Smearing bounds for a quantum plasma of three species

Point charges Z fill space on a rigid background of charge density −3/(4πr_s³), with Coulomb forces, in Hartree units. We bound the ground-state energy per particle, ε, at r_s = 0.04, 0.2, 1 and 3.

Species | Fixed share | Z | Mass | Statistics
A | 0.3 | 2 | 1 | Fermi, two flavours
B | 0.6 | 3 | 5 | Bose
C | 0.1 | 5 | 8 | Bose

Bounds are rounded outwards (lower ones down, upper ones up) unless marked ≈, and each species' trial energy is rounded up. Gaps come from the printed numbers.

Following Lieb and Narnhofer, smear each charge over a radius R, with a share Q(y) of it within yR. By Newton's theorem that lowers the repulsion, and with the self-energies Z²α/R added the electrostatic energy is positive. Here α = (1 + ∫₀¹Q²/y² dy)/2. The background costs ZβR²/(2r_s³) more, with β = ∫₀¹y² dQ. The best R = r_s∛(Zα/β) bounds the potential energy by −cZ^(5/3)/r_s, where c = (3/2)∛(α²β).

(a) The density ∝ (1 + 2y²)(1 − y²) has Q = (35/26)y³ + (21/26)y⁵ − (15/13)y⁷, so Q²/y² = (1225/676)y⁴ + (735/338)y⁶ − (1659/676)y⁸ − (315/169)y¹⁰ + (225/169)y¹². Then 2α = 1 + 245/676 + 105/338 − 553/2028 − 315/1859 + 225/2197 = 96670/72501, and β = 21/26 + 15/26 − 35/39 = 19/39. So ∛(α/β) = 1.110 and c ≤ 0.9008.

(b) The density ∝ y³(1 − y²)² has Q = 10y⁶ − 15y⁸ + 6y¹⁰, so Q²/y² = 100y¹⁰ − 300y¹² + 345y¹⁴ − 180y¹⁶ + 36y¹⁸. Then 2α = 1 + 100/11 − 300/13 + 23 − 180/17 + 36/19 = 60992/46189, and β = 15/2 − 12 + 5 = 1/2. So ∛(α/β) = 1.097 and c ≤ 0.9028.

(c) The density ∝ (1 − y⁶)/y has Q = (4/3)y² − (1/3)y⁸, so Q²/y² = (16/9)y² − (8/9)y⁸ + (1/9)y¹⁴. Then 2α = 1 + 16/27 − 8/81 + 1/135 = 608/405, and β = 2/3 − 4/15 = 2/5. So ∛(α/β) = 1.233 and c ≤ 0.9129.

The uniform ball has α = β = 3/5 and c = 9/10, the best of these. Here ⟨Z^(5/3)⟩ = 0.3 × 3.1748 + 0.6 × 6.2403 + 0.1 × 14.620 = 6.1586, which one radius for all would raise to ∛(⟨Z²⟩²⟨Z⟩) = ∛(9.1² × 2.9) = 6.2158. Ideal Fermi seas bound the kinetic energy by (0.3 × 0.24350)/r_s² ≈ 0.073050/r_s². From above, fermions take the best of a Fermi sea, a polarized one and a polarized determinant of Gaussians on a bcc lattice while bosons take a Bogoliubov state or a bcc crystal of Gaussians. The species are either mixed but independent, or apart in neutral domains, and the table has each one's energy per particle.

r_s | 0.04 | 0.2 | 1 | 3
ε ≥, uniform balls of one radius | −94.2 | −26.15 | −5.522 | −1.857
ε ≥, (a) | −93.1 | −25.92 | −5.475 | −1.842
ε ≥, (b) | −93.4 | −25.98 | −5.487 | −1.846
ε ≥, (c) | −94.9 | −26.29 | −5.550 | −1.866
ε ≥, uniform balls with R ∝ ∛Z | −93.0 | −25.89 | −5.470 | −1.840
A mixed | 130.7 (sea) | 1.79 (sea) | −0.721 (crystal) | −0.375 (crystal)
B mixed | −43.2 (Bogoliubov) | −13.64 (crystal) | −3.850 (crystal) | −1.413 (crystal)
C mixed | −120.6 (crystal) | −30.94 (crystal) | −6.795 (crystal) | −2.335 (crystal)
ε ≤, mixed | 1.3 | −10.74 | −3.205 | −1.193
A apart | 398.7 (sea) | 10.13 (sea) | −0.758 (sea) | −0.542 (crystal)
B apart | −50.1 (Bogoliubov) | −14.96 (crystal) | −4.428 (crystal) | −1.639 (crystal)
C apart | −179.3 (crystal) | −52.22 (crystal) | −11.912 (crystal) | −4.137 (crystal)
ε ≤, apart | 71.7 | −11.15 | −4.075 | −1.559
best gap/(0.9⟨Z^(5/3)⟩/r_s) | 68% | 53% | 25% | 15%